A sum of squares for two coupled anharmonic coordinates

(a) A particle in two dimensions has H = −∇² + V with V = 4x⁴ + 2x²y² + y⁴/2 − 2xy² (ħ²/2m = 1). E₀ is its lowest energy. Enclose E₀ between a sum of squares and a Gaussian.
(b) As in (a), with V = 4x⁴ + 2x²y² + 4y⁴ − 2xy².
(c) As in (a), with V = 4x⁴ + 2x²y² + 9y⁴ − 2xy².

Bounds are rounded outwards (lower ones down, upper ones up). Gaps and percentages come from the rounded numbers as printed.

(a) For any real vector field W, H = ΣAᵢ†Aᵢ + U with Aᵢ = ∂ᵢ + Wᵢ and U = V + div W − |W|². So E₀ ≥ min U.

W = (x, y) has div W = 2 and |W|² = x² + y², so
  U = 4x⁴ + 2x²y² + y⁴/2 − 2xy² − x² − y² + 2
    = 4(x² − 1/8)² + (1/2)(y² − 3/2)² + 2(xy − y/2)² + 13/16
and E₀ ≥ 13/16 > 0.81.

W = (3x/2, y/2) has div W = 2 and |W|² = 9x²/4 + y²/4, so
  U = 4x⁴ + 2x²y² + y⁴/2 − 2xy² − 9x²/4 − y²/4 + 2
    = 4(x² − 9/32)² + (1/2)(y² − 3/4)² + 2(xy − y/2)² + 359/256
and E₀ ≥ 359/256 > 1.40.

W = (8x/5 − 1/5, 4y/5) has div W = 12/5 and |W|² = 64x²/25 + 16y²/25 − 16x/25 + 1/25, so
  U = 4x⁴ + 2x²y² + y⁴/2 − 2xy² − 64x²/25 − 16y²/25 + 16x/25 + 59/25
    = 4(x² + y²/8 − 79/200)² + (7/16)(y² − 8x/7 − 109/175)² + (xy − y/2)² + (1/35)(x + 3/10)² + y²/20 + 3909/2500
and E₀ ≥ 3909/2500 > 1.56.

W = (2x − y²/2, y) has div W = 3 and |W|² = y⁴/4 − 2xy² + 4x² + y², so
  U = 4x⁴ + 2x²y² + y⁴/4 − 4x² − y² + 3
    = 4(x² + y²/4 − 1/2)² + 2
and E₀ ≥ 2.

Upper bound. Let ψ² be Gaussian with variances (α, β) and mean (x₀, 0), so that its kinetic energy is 1/(4α) + 1/(4β). Here ⟨V⟩ = 4x₀⁴ + 24x₀²α + 12α² + 2x₀²β + 2αβ + 3β²/2 − 2x₀β. With α = 1/5, β = 2/5 and x₀ = 0, E₀ ≤ (5/4 + 5/8) + (12/25 + 4/25 + 6/25) = 551/200 < 2.76.

So 2.00 ≤ E₀ ≤ 2.76, a gap of 28% of the zero-point energy (2.72). Numerically (uncertified) E₀ ≈ 2.660. On the same scale the lower bounds 0.81, 1.40, 1.56 and 2.00 miss it by 68%, 46%, 40% and 24%, and the upper by 3.7%.

(b) W = (3x/2, 3y/2) has div W = 3 and |W|² = 9x²/4 + 9y²/4, so
  U = 4x⁴ + 2x²y² + 4y⁴ − 2xy² − 9x²/4 − 9y²/4 + 3
    = 4(x² + y²/4 − 13/32)² + (15/4)(y² − 4x/15 − 23/120)² + (11/15)(x − 23/88)² + 1515/704
and E₀ ≥ 1515/704 > 2.15.

W = (8x/5 − 1/5, 9y/5) has div W = 17/5 and |W|² = 64x²/25 + 81y²/25 − 16x/25 + 1/25, so
  U = 4x⁴ + 2x²y² + 4y⁴ − 2xy² − 64x²/25 − 81y²/25 + 16x/25 + 84/25
    = 4(x² + y²/4 − 37/100)² + (15/4)(y² − 4x/15 − 1/3)² + (2/15)(x − 1/10)² + 2993/1250
and E₀ ≥ 2993/1250 > 2.39.

Upper bound. Here ⟨V⟩ = 4x₀⁴ + 24x₀²α + 12α² + 2x₀²β + 2αβ + 12β² − 2x₀β. With α = 1/5, β = 1/5 and x₀ = 0, E₀ ≤ (5/4 + 5/4) + (12/25 + 2/25 + 12/25) = 177/50 = 3.54.

So 2.39 ≤ E₀ ≤ 3.54, a gap of 33% of the zero-point energy (3.45). Numerically (uncertified) E₀ ≈ 3.452. On the same scale the lower bounds 2.15 and 2.39 miss it by 38% and 31%, and the upper by 2.6%.

(c) W = (2x, 2y) has div W = 4 and |W|² = 4x² + 4y², so
  U = 4x⁴ + 2x²y² + 9y⁴ − 2xy² − 4x² − 4y² + 4
    = 4(x² + y²/4 − 9/16)² + (35/4)(y² − 4x/35 − 23/140)² + (27/70)(x − 23/54)² + 1049/432
and E₀ ≥ 1049/432 > 2.42.

W = (5x/3 − 1/6, 7y/3) has div W = 4 and |W|² = 25x²/9 + 49y²/9 − 5x/9 + 1/36, so
  U = 4x⁴ + 2x²y² + 9y⁴ − 2xy² − 25x²/9 − 49y²/9 + 5x/9 + 143/36
    = 4(x² + y²/4 − 7/18)² + (35/4)(y² − 4x/35 − 4/15)² + (23/105)(x + 7/138)² + 5113/1863
and E₀ ≥ 5113/1863 > 2.74.

Upper bound. Here ⟨V⟩ = 4x₀⁴ + 24x₀²α + 12α² + 2x₀²β + 2αβ + 27β² − 2x₀β. With α = 1/4, β = 1/6 and x₀ = 1/30, E₀ ≤ (1 + 3/2) + (76613/101250 + 113/1350 + 3/4 − 1/90) < 4.08.

So 2.74 ≤ E₀ ≤ 4.08, a gap of 34% of the zero-point energy (3.96). Numerically (uncertified) E₀ ≈ 3.958. On the same scale the lower bounds 2.42 and 2.74 miss it by 39% and 31%, and the upper by 3.1%.